Frustrating spins 5/2 on a pair of edge-sharing tetrahedra

All 6 sites have spin s = 5/2. H = Σ J Sᵢ·Sⱼ over 11 bonds:
J = 4 on 1–3, 1–5
J = 1 on 1–4, 1–6, 2–3, 2–4, 2–5, 2–6
J = x on 1–2, 3–4, 5–6
As x rises from 0, bound the first point x* at which the ground state's total spin changes.

Bounds are rounded outwards (lower ones down, upper ones up), and the intercepts and slopes of the states' lines are rounded up. Percentages come from the printed bounds.

Write H = A + xB. For x ≤ 0, Lieb–Mattis applies to the sublattices {1,2} and {3,4,5,6}, of spins 2×5/2 = 5 and 4×5/2 = 10, so S = 5. Let E be the lowest energy with S = 5, and F that of the other 15 sectors. Certified diagonalization (0.5 s) gives, at x = 0:
S | multiplets | energy ≥ | slope ⟨B⟩ ≤
1 | 315 | −79.392 | 8.539
2 | 475 | −83.943 | 10.911
3 | 575 | −88.579 | 13.325
4 | 609 | −93.270 | 15.762
5 | 581 | −98.001 | 18.216
6 | 505 | −90.766 | 17.279
7 | 405 | −82.244 | 16.096
8 | 300 | −72.375 | 14.591
The 8 sectors left out have energy ≥ −75.001.

Split B into solvable pieces:
  S₁·S₂ ≥ −(5/2)×(5/2 + 1) = −8.75
  S₃·S₄ ≥ −(5/2)×(5/2 + 1) = −8.75; likewise S₅·S₆
So B ≥ −8.75 − 2×8.75 = −26.25. By Weyl, F ≥ −93.27 − 26.25x while E's state at x = 0 gives E ≤ −98 + 18.216x, so x* ≥ 4.73/44.466 ≥ 0.106.

E and F are concave, so they lie above their chords and below their states' lines ⟨A⟩ + x⟨B⟩. The spin holds while one of E's lines is under F's chords, and has changed once one of F's lines is under E's chords. A coarse scan first finds the spin changed at x = 1.5, so start there.
x = 1.5: E ≥ −71.808 with line −92.723 + 13.945x, and F ≥ −80.646 (S = 0) with line −51.629 − 19.343x.
  −98 + 18.216x minus F's chord is −4.73 at 0 and 9.97 at 1.5, so x* ≥ 1.5×4.73/14.7 ≥ 0.48.
  −51.629 − 19.343x minus E's chord is 46.372 at 0 and −8.8355 at 1.5, so x* ≤ 1.5×46.372/55.2075 ≤ 1.26.
x = 1: E ≥ −80.073 with line −97.517 + 17.446x, and F ≥ −79.009 (S = 4) with line −89.965 + 10.958x.
  [0, 1] is safe: at worst, at 1, −80.071 < −79.009.
  −97.517 + 17.446x minus F's chord is −1.062 at 1 and 9.298 at 1.5, so x* ≥ 1 + 0.5×1.062/10.36 ≥ 1.05.
  −89.965 + 10.958x minus E's chord is 1.066 at 1 and −1.72 at 1.5, so x* ≤ 1 + 0.5×1.066/2.786 ≤ 1.20.
x = 1.3: E ≥ −74.945 with line −96.503 + 16.584x, and F ≥ −77.026 (S = 1) with line −60.989 − 12.335x.
  −97.517 + 17.446x minus F's chord is −1.062 at 1 and 2.1888 at 1.3, so x* ≥ 1 + 0.3×1.062/3.2508 ≥ 1.098.
  −89.965 + 10.958x minus E's chord is 1.066 at 1 and −0.7746 at 1.3, so x* ≤ 1 + 0.3×1.066/1.8406 ≤ 1.174.
x = 1.15: E ≥ −77.478 with line −97.175 + 17.129x, and F ≥ −77.413 (S = 4) with line −89.216 + 10.265x.
  [1, 1.15] is safe: at worst, at 1.15, −77.476 < −77.413.
  −97.175 + 17.129x minus F's chord is −0.06365 at 1.15 and 2.1187 at 1.3, so x* ≥ 1.15 + 0.15×0.06365/2.18235 ≥ 1.1543.
  −89.216 + 10.265x minus E's chord is 0.06675 at 1.15 and −0.9265 at 1.3, so x* ≤ 1.15 + 0.15×0.06675/0.99325 ≤ 1.1601.
x = 1.163: E ≥ −77.2552 with line −97.1346 + 17.0933x, and F ≥ −77.2798 (S = 4) with line −89.1279 + 10.1876x.
  −97.1346 + 17.0933x minus F's chord is −0.064305 at 1.15 and 0.0247079 at 1.163, so x* ≥ 1.15 + 0.013×0.064305/0.0890129 ≥ 1.1593.
  −89.1279 + 10.1876x minus E's chord is 0.06584 at 1.15 and −0.0245212 at 1.163, so x* ≤ 1.15 + 0.013×0.06584/0.0903612 ≤ 1.1595.

So 1.1593 ≤ x* ≤ 1.1595. The width is 0.017% of the lower end, and Weyl's bound reached 9.1% of that end. Classical spins start to cant near 1.21. Further diagonalization finds a ground state with S = 4 at x = 1.17; S = 0 at x = 1.5, 2, 3, 5 and 10.